The best order of 6 unequal inverse-square repellers on a ring

6 classical particles move on a circle of radius 1: 2 of kind A (charge q = 1), 2 of kind B (charge q = 2), 1 of kind C (charge q = 3) and 1 of kind D (charge q = 9). A pair at chord distance r adds qq′/r². Find the order in the ground state, and enclose its energy E₀.

Bounds, including the cost of other orders, are rounded outwards (lower ones down, upper ones up), and the closest rival's energy down and its slack up. Percentages come from the printed bounds.

Clusters first. Each pair is best off diametrically opposite, which gives AA 1 × 0.25, AB 4 × 0.5, AC 2 × 0.75, AD 2 × 2.25, BB 1 × 1, BC 2 × 1.5, BD 2 × 4.5, CD 1 × 6.75. So E₀ ≥ 28. The sum of a triple's three such pair energies has the minimum (certified as below) AAB 1.6404 (×2), AAC 2.2500 (×1), AAD 5.6930 (×1), ABB 2.6180 (×2), ABC 3.5465 (×4), ABD 8.7696 (×4), ACD 11.7216 (×2), BBC 5.3028 (×1), BBD 12.5414 (×1), BCD 16.1131 (×2). Each pair lies in 4 triples, and dividing the total by 4 gives E₀ ≥ 34.80. The 15 clusters of 4, divided by 6, give 41.41. The 6 clusters of 5, divided by 4, give 48.07.

In a fixed cyclic order a pair's angle θ stays between 0 and 2π, and with r = 2 sin(θ/2) its energy has a second derivative of at least (1/8)qq′. Under shifts δ with Σqδ = 0, the pairs' Taylor terms ½ × (1/8)qq′(δ − δ′)² add up to (9/8)Σqδ², as Σq = 18. So trial angles with net torques G (per radian) bound their whole order by E ≥ E_trial − Σ (2/9)G²/q. Take ABCBAD at 0, 46.3, 106.5, 166.8, 213.1, 286.5 degrees. For each later particle, a row gives the distance, the pair energy and the torque on that particle, each calculated from the angles.
A₁ | 0.786, 3.235015, 7.5661 | 1.603, 1.16821, 0.8723 | 1.987, 0.506694, 0.0586 | 1.917, 0.272076, −0.0809 | 1.197, 6.285051, −8.4167
B₂ | 1.003, 5.963906, 10.2883 | 1.736, 1.326666, 0.7583 | 1.987, 0.506694, 0.0586 | 1.73, 6.012129, −3.4851
C₃ | 1.005, 5.945995, 10.2368 | 1.604, 1.16669, 0.8696 | 2, 6.75, 0
B₄ | 0.786, 3.235015, 7.5661 | 1.729, 6.01822, 3.4957
A₅ | 1.195, 6.299771, 8.4518
particle | G | slack
A₁ | 0.0006 | 8.0×10⁻⁸
B₂ | −0.054 | 0.00032
C₃ | 0.0542 | 0.00022
B₄ | −0.0081 | 7.3×10⁻⁶
A₅ | −0.0384 | 0.00033
D₆ | 0.0457 | 5.2×10⁻⁵
The rows' pair energies sum to 11.467046 + 13.809395 + 13.862685 + 9.253235 + 6.299771. The minimum for ABCBAD is therefore in [54.69120, 54.69214].

trial for ABCBAD | lower | upper | gap/E₀
equal spacing | −8 | 58 | 121%
equilibrium rounded to 5° | 51.9 | 54.9 | 5.5%
equilibrium rounded to 1° | 54.606 | 54.698 | 0.17%
equilibrium rounded to 0.1° | 54.69120 | 54.69214 | 0.0017%
Measured from the final upper bound, the cluster bounds leave 49%, 36%, 24% and 12%.

The closest rival, ABBCAD, taken at 0, 46, 99.5, 159.7, 212.4, 286.7, has the torques −0.015, 0.002, 0.038, −0.064, 0.002, 0.035, so it can't go below its energy less its slack, 54.7249 − 0.0006 = 54.7243. Certifying all 16 orders (up to rotation and reflection) at their equilibria, in interval arithmetic, took 0.03 s.
rank | order | spacings, each to the nearest degree | E, at least
1 | ABCBAD | 46, 60, 60, 46, 73, 73 | 54.69207
2 | ABBCAD | 46, 54, 60, 53, 74, 73 | 54.7248
3 | ABCABD | 46, 60, 50, 45, 85, 73 | 54.954
4 | AACBBD | 37, 50, 60, 55, 85, 72 | 55.003
5 | ABBDAC | 44, 54, 85, 74, 52, 50 | 55.033
6 | ABACBD | 46, 44, 50, 61, 86, 73 | 55.053
7 | ABCADB | 44, 60, 53, 74, 85, 45 | 55.066
8 | AABCBD | 37, 44, 60, 61, 86, 72 | 55.136
9 | ABDBAC | 45, 85, 85, 45, 50, 50 | 55.225
10 | ABBACD | 46, 53, 44, 50, 94, 73 | 55.337
11 | ABABCD | 45, 44, 44, 60, 94, 73 | 55.454
12 | AABBCD | 37, 44, 53, 60, 94, 72 | 55.458
13 | AABDBC | 36, 44, 84, 86, 61, 49 | 55.505
14 | ABABDC | 44, 44, 44, 84, 94, 50 | 55.70
15 | AABBDC | 36, 43, 53, 85, 94, 49 | 55.85
16 | AABCDB | 35, 43, 60, 94, 84, 44 | 55.93
The first equilibrium's energy is at most 54.69208. So 54.69207 ≤ E₀ ≤ 54.69208, and the ground state is ABCBAD. Any inequivalent order costs at least 0.032 more, about 0.059% of E₀.